Casimir bounds for a Heisenberg magnet on the infinite square bilayer

Site i has spin sᵢ and spin vector Sᵢ (ħ = 1), for which its name also stands. Letters name the sites of a cell, subscripts give the cell's coordinates, and H is the sum of h over all translations. Enclose the ground-state energy per cell, e₀, for
  (a) h = 2a₀₀·a₁₀ + 2a₀₀·a₀₁ + 2b₀₀·b₁₀ + 2b₀₀·b₀₁ + a₀₀·b₀₀, with all spins 1
  (b) h = 5a₀₀·a₁₀ + 5a₀₀·a₀₁ + 5b₀₀·b₁₀ + 5b₀₀·b₀₁ + 3a₀₀·b₀₀, with all spins 3/2
  (c) h = 4a₀₀·a₁₀ + 4a₀₀·a₀₁ + 4b₀₀·b₁₀ + 4b₀₀·b₀₁ + 3a₀₀·b₀₀, with all spins 5/2

(a) Giving each term its own lowest eigenvalue, e₀ ≥ −18. Larger blocks can do better, and the addition of angular momenta solves some of them. Translates of a term count as the same term.

If the spins of two groups of sites add up to p ≥ q, the scalar product of their spin vectors is at least −q(p + 1). Allowing stars (a site with some of its neighbours), write h as the sum of the left sides in
  a₁₁·(a₁₀ + a₀₁ + b₁₁ + a₂₁ + a₁₂) ≥ −1·6 = −6
  b₁₁·(b₁₀ + b₀₁ + b₂₁ + b₁₂) ≥ −1·5 = −5
The shared terms add up: 1·2 = 2 for a₀₀·a₀₁, a₀₀·a₁₀, b₀₀·b₀₁, b₀₀·b₁₀. So e₀ ≥ −11. Allowing bipartite blocks (two groups with every bond between them) gains nothing.

For an upper bound, take the state, repeated under the translations (x, y) with x + y even, with
  a₀₀ᶻ = b₁₀ᶻ = −1, a₁₀ᶻ = b₀₀ᶻ = 1
A bond between separate factors of the state gives ⟨Sᵢᶻ⟩⟨Sⱼᶻ⟩. Two cells give e₀ ≤ [2·(−1) + 2·(−1) + 2·(−1) + 2·(−1) − 1 + 2·(−1) + 2·(−1) + 2·(−1) + 2·(−1) − 1]/2 = −9.

Hence −11 ≤ e₀ ≤ −9, a gap of 22% of the trial energy's depth below the spectrum's mean (at 0).

(b) Term by term, e₀ ≥ −345/4.

Allowing stars, write h as the sum of the left sides in
  (5/2)a₁₁·(a₁₀ + a₀₁ + b₁₁ + a₂₁ + a₁₂) ≥ −(5/2)·(3/2)·(17/2) = −255/8
  2b₁₁·(b₁₀ + b₀₁ + b₂₁ + b₁₂) ≥ −2·(3/2)·7 = −21
  (1/2)b₁₁·(b₁₀ + b₀₁ + a₁₁ + b₂₁ + b₁₂) ≥ −(1/2)·(3/2)·(17/2) = −51/8
Here (5/2)·2 = 5 for a₀₀·a₀₁, a₀₀·a₁₀; 5/2 + 1/2 = 3 for a₀₀·b₀₀; 2·2 + (1/2)·2 = 5 for b₀₀·b₀₁, b₀₀·b₁₀. So e₀ ≥ −237/4 = −59.25. Allowing bipartite blocks gains nothing.

For an upper bound, take the state, repeated under the translations (x, y) with x + y even, with
  a₀₀ᶻ = b₀₁ᶻ = 3/2, a₁₀ᶻ = b₀₀ᶻ = −3/2
Two cells give e₀ ≤ [5·(3/2)·(−3/2) + 5·(3/2)·(−3/2) + 5·(−3/2)·(3/2) + 5·(−3/2)·(3/2) + 3·(3/2)·(−3/2) + 5·(−3/2)·(3/2) + 5·(−3/2)·(3/2) + 5·(3/2)·(−3/2) + 5·(3/2)·(−3/2) + 3·(−3/2)·(3/2)]/2 = −207/4 = −51.75.

Hence −59.25 ≤ e₀ ≤ −51.75, a gap of 14% of the trial energy's depth below the spectrum's mean (at 0).

(c) Term by term, e₀ ≥ −665/4.

Allowing stars, write h as the sum of the left sides in
  2a₁₁·(a₁₀ + a₀₁ + b₁₁ + a₂₁ + a₁₂) ≥ −2·(5/2)·(27/2) = −135/2
  b₁₁·(b₁₀ + b₀₁ + b₂₁ + b₁₂) ≥ −(5/2)·11 = −55/2
  b₁₁·(b₁₀ + b₀₁ + a₁₁ + b₂₁ + b₁₂) ≥ −(5/2)·(27/2) = −135/4
Here 2·2 = 4 for a₀₀·a₀₁, a₀₀·a₁₀; 2 + 1 = 3 for a₀₀·b₀₀; 1·2 + 1·2 = 4 for b₀₀·b₀₁, b₀₀·b₁₀. So e₀ ≥ −515/4 = −128.75. Allowing bipartite blocks gains nothing.

For an upper bound, take the state, repeated under the translations (x, y) with x + y even, with
  a₀₀ᶻ = b₁₀ᶻ = 5/2, a₁₀ᶻ = b₁₁ᶻ = −5/2
Two cells give e₀ ≤ [4·(5/2)·(−5/2) + 4·(5/2)·(−5/2) + 4·(−5/2)·(5/2) + 4·(−5/2)·(5/2) + 3·(5/2)·(−5/2) + 4·(−5/2)·(5/2) + 4·(−5/2)·(5/2) + 4·(5/2)·(−5/2) + 4·(5/2)·(−5/2) + 3·(−5/2)·(5/2)]/2 = −475/4 = −118.75.

Hence −128.75 ≤ e₀ ≤ −118.75, a gap of 8.4% of the trial energy's depth below the spectrum's mean (at 0).